Stability against breakup of t p μ⁻ μ⁻

Four point charges move in continuous three-dimensional space, with H = Σ pᵢ²/2mᵢ + Σᵢ<ⱼ qᵢqⱼ/rᵢⱼ and ħ = 1. Particles 1 to 4 are t, p, μ⁻, μ⁻, with charges +1, +1, −1, −1 and masses 26.58, 8.88, 1, 1 in muon masses, so that energies are in muonic hartree. Only Coulomb forces act, and nothing decays. E is the bottom of the spectrum, at zero total momentum, with identical particles symmetric in space. Labels such as 13 name groups of particles. Is there a bound state, and by how much?

All bounds are rounded outwards (lower ones down, upper ones up), with T and the required −V rounded up. Percentages come from the printed numbers and, except the first trial function's, are rounded down.

By the HVZ theorem the continuum starts at the lowest breakup into two fragments. A trial energy proves binding only against lower bounds on those. A fragment with no attraction counts as 0, and a pair with attraction −g/r and ν = 1/mᵢ + 1/mⱼ has −g²/(2ν). Triples are bounded below by a verified local energy (Barta) or by their pairs. Upper bounds come from Gaussians or from their own breakups. Rounded outwards:
13 (t μ⁻), 14: g = 1, ν = 1/26.58 + 1, energy [−0.48188, −0.48187]
23 (p μ⁻), 24: g = 1, ν = 1/8.88 + 1, energy [−0.44940, −0.44939]
123 (t p μ⁻), 124: [−0.52130, −0.51986], at least 7.8% below its pair 13
134 (t μ⁻ μ⁻): [−0.51027, −0.50753], at least 5.3% below its pair 13
234 (p μ⁻ μ⁻): [−0.47442, −0.47186], at least 4.9% below its pair 23

The breakups, up to symmetry, are:
fragments | their charges | energy
13 + 24 | 0, 0 | [−0.93128, −0.93126]
123 + 4 | +1, −1 | [−0.52130, −0.51986]
134 + 2 | −1, +1 | [−0.51027, −0.50753]
234 + 1 | −1, +1 | [−0.47442, −0.47186]
12 + 34 | +2, −2 | 0
The lowest is 13 + 24.

A first trial function is exp(−Σ aᵢⱼrᵢⱼ²), with a₁₃ = a₁₄ = 0.11, a₂₃ = a₂₄ = 0.097 and the rest zero. Its kinetic energy is (3/2)Σaν ≈ (3/2)(2 × 0.11 × 1.038 + 2 × 0.097 × 1.113) ≈ 0.666. Each ⟨1/r⟩ is √(8/(πΩ)), where Ω is the pair's resistance in a network of conductances aᵢⱼ: Ω₁₂ = 9.700, Ω₁₃ = Ω₁₄ = 6.961, Ω₂₃ = Ω₂₄ = 7.570, Ω₃₄ = 9.662. The potential energy is 0.5124 − 2 × 0.6048 − 2 × 0.5800 + 0.5134 ≈ −1.344. The total, about −0.678, is 27% short of −0.93128.

Sums of such Gaussians, symmetrized and with every aᵢⱼ locally optimized as a random search adds terms, under a growing cap on their widths, give in ball arithmetic the upper bounds U. Margins are relative, and rounded down.
Gaussians | U | margin below −0.93128 | seconds
1 | −0.806 | −13.5% | 0.06
3 | −0.929 | −0.245% | 0.2
8 | −0.994 | 6.73% | 0.5
20 | −1.00923 | 8.37% | 1.4
60 | −1.01219 | 8.68% | 3.3
200 | −1.01242 | 8.71% | 15

U first passes −0.93128 with eight Gaussians. The system is bound, by at least 0.0811. A separate comparison with the clamped-nuclei curve of H₂ gives E ≥ −1.0610, so the binding energy is at most 0.130.

In the last trial state (⟨1/r⟩ is rounded so as to raise the energy, and ⟨r⟩ is uncertified):
pairs | qᵢqⱼ | ⟨1/r⟩ | ⟨r⟩ | ⟨r⟩ of the pair alone
12 | +1 | 0.54048 | 2.12 | –
13, 14 | −1 | 0.78216 | 1.92 | 1.56
23, 24 | −1 | 0.73937 | 2.00 | 1.67
34 | +1 | 0.47776 | 2.69 | –
Its potential energy is thus V ≤ −2.0248, and its kinetic energy is found to be T ≤ 0.71117/m₁ + 0.61227/m₂ + 0.45837/m₃ + 0.45837/m₄. For other masses the same state, best dilated, gives E ≤ −V²/(4T). That proves binding if it's below each breakup whose fragments don't have opposite charges, since a 1/r tail binds any that do. For example:
change | T | E ≤ | those breakups ≥ | verdict
m₁ × 0.8 | 1.0192 | −1.0056 | −0.9270 (13 + 24) | bound
m₁ × 1.25 | 1.0071 | −1.0177 | −0.9348 (13 + 24) | bound
m₂ × 0.8 | 1.0297 | −0.9953 | −0.9202 (13 + 24) | bound
m₂ × 1.25 | 0.99866 | −1.0263 | −0.9406 (13 + 24) | bound
m₃ × 0.8 | 1.1271 | −0.9093 | −0.8489 (14 + 23) | bound
m₃ × 1.25 | 0.92078 | −1.1131 | −1.0464 (13 + 24) | bound
m₃ and m₄ × 0.8 | 1.2417 | −0.8254 | −0.7553 (13 + 24) | bound
m₃ and m₄ × 1.25 | 0.82910 | −1.2362 | −1.1449 (13 + 24) | bound
At the original masses it's enough that −V ≥ 1.9421 > √(4 × 1.0125 × 0.93128). The repulsions add up to at most 1.019 and can only raise thresholds, so they could all be 8.1% stronger.

Suppose that only one level of the trial state's symmetry lay below ρ = −0.93128, which isn't proved. With the state's variance of 0.0178 and ρ − U ≥ 0.0811, Temple's inequality would give E ≥ −1.0124240 − 0.0178/0.0811 ≥ −1.232, no better than −1.0610. A further calculation, which weights the residual by the inverse kinetic energy (Lehmann and Goerisch), would give −1.012615. Without the hypothesis, this shows only that some level lies between that value and ρ.